Is there a gap in a qutrit chain with the move 10 ↔ 20?

Each site of an infinite chain has the states |0⟩, |1⟩, |2⟩, and H = Σhᵢ, where hᵢ acts on 2 consecutive sites as P₁ + 2P₂, with orthogonal projectors on
P₁: 3|10⟩ + |20⟩
P₂: the span of |01⟩, |11⟩, |22⟩
Bound Δ, the infimum of the positive spectrum over all finite defects and domain walls between zero-energy states.

All bounds are rounded outwards (lower ones down, upper ones up). The percentage width comes from the printed bounds.

The moves conserve the count N(1) + N(2). Up to period 3, the repeating patterns on which no term acts are 0 and 12.

Upper bounds. H maps a finite defect in such patterns only to other shapes and positions of it, and any positive level among these is at least Δ. A search of thousands of defects for low levels gave these examples:
- …000 11 000… and …000 12 000… form a closed class, which stays in place. On it 10H = [[49,3], [3,21]]. Here the lowest level is (35 − √205)/10 ≤ 2.069.
- …000 1212… cannot move. On it H = 2.
- …000 1 000… and …000 2 000… form a closed class, which stays in place. On it 10H = [[29,3], [3,1]]. Here the lowest level is (15 − √205)/10 ≤ 0.0682179.

On 3 sites, h₁+h₂ splits the strings on which it acts into connected classes:
001 (and 6 more with this spectrum): 2
010 020 (and 1 more with this spectrum): [[29,3], [3,1]]/10, characteristic polynomial 5x² − 15x + 1, eigenvalues (15 − √205)/10, (15 + √205)/10
011 (and 2 more with this spectrum): 4
100 200 (and 1 more with this spectrum): [[9,3], [3,1]]/10, eigenvalues 0, 1
101 201: [[29,3], [3,21]]/10, eigenvalues 2, 3
210 220: [[9,3], [3,21]]/10, characteristic polynomial 5x² − 15x + 9, eigenvalues (15 − 3√5)/10, (15 + 3√5)/10

A short certificate, checked exactly, is M = {h₁,h₂} + ΣᵢΣ_P aᵢ(P) g(P) Pᵢ ≥ 0, where h = Σg(P) P:
projector | g | a₁, a₂ | g − Σa
P₁ | 1 | 0.001, 0.932 | 0.067
P₂ | 2 | 1.932, 0.001 | 0.067
The anticommutators have total weight 1 at distance 1, as in H², and farther terms commute and have products ≥ 0. So the translates of M add up to at most H² − 0.067H, and Δ ≥ 0.067. On each class of connected states on which a term acts, M is
001 (and 3 more with this spectrum): 1/500
010 020 (and 1 more with this spectrum): [[20757,2199], [2199,233]]/2500, eigenvalues 0.0000149, 8.40
011 (and 2 more with this spectrum): 5933/500
012 (and 2 more with this spectrum): 483/125
100 200 (and 1 more with this spectrum): [[9,3], [3,1]]/10000, eigenvalues 0, 1/1000
101 201: eigenvalues 1/500, 4.00
210 220: [[2097,2199], [2199,10893]]/2500, eigenvalues 0.631, 4.56

Lower bounds. Let εₘ be the least nonzero level of m consecutive terms with open ends. Terms more than 1 apart commute, so their products are ≥ 0, and ‖h‖ ≤ 2. Squaring the block and adding its translates, as Knabe did, then gives Δ ≥ (mεₘ − 2)/(m − 1), which no length below makes positive. More flexibly, a semidefinite program makes Σᵢⱼhᵢhⱼ/(m − |i − j|) − γΣhᵢ/m + Y⊗1 − 1⊗Y ≥ 0 on the block, where Y acts on the excited states of m − 1 terms, within each class of strings that they connect. Over all translates Y cancels and only distant products are missing, so H² ≥ γH and Δ ≥ γ.
m | largest matrix | εₘ ≥ | in the class of | unknowns in Y | γ | seconds
2 | 2 | 0.0682 | 010 | 4 | 0.0682178 | 0.05
3 | 4 | 0.0682 | 0010 | – | not run | 0.01
4 | 4 | 0.0682 | 00010 | – | not run | 0.05
5 | 8 | 0.0682 | 000010 | – | not run | 0.1
6 | 8 | 0.0682 | 0000010 | – | not run | 0.4

What mattered at m = 2. Each version of that inequality is limited by a worst block state (uncertified), whose products at distance 0, 1, … add up to about the best γ, in units of its energy. With Y = 0 it has 41, 59% of its energy on successive terms (averaged over degenerate states), whereas Y forces equal shares.
version | % of its energy in the leading parts of h | products by distance | γ
Y = 0 | P₁: 59, P₂: 41 | 1.408, −2.638 | none
full | P₁: 67, P₂: 33 | 1.3254, −1.2572 | 0.0682178

So 0.0682178 ≤ Δ ≤ 0.0682179, a width of under 0.001% of the upper bound.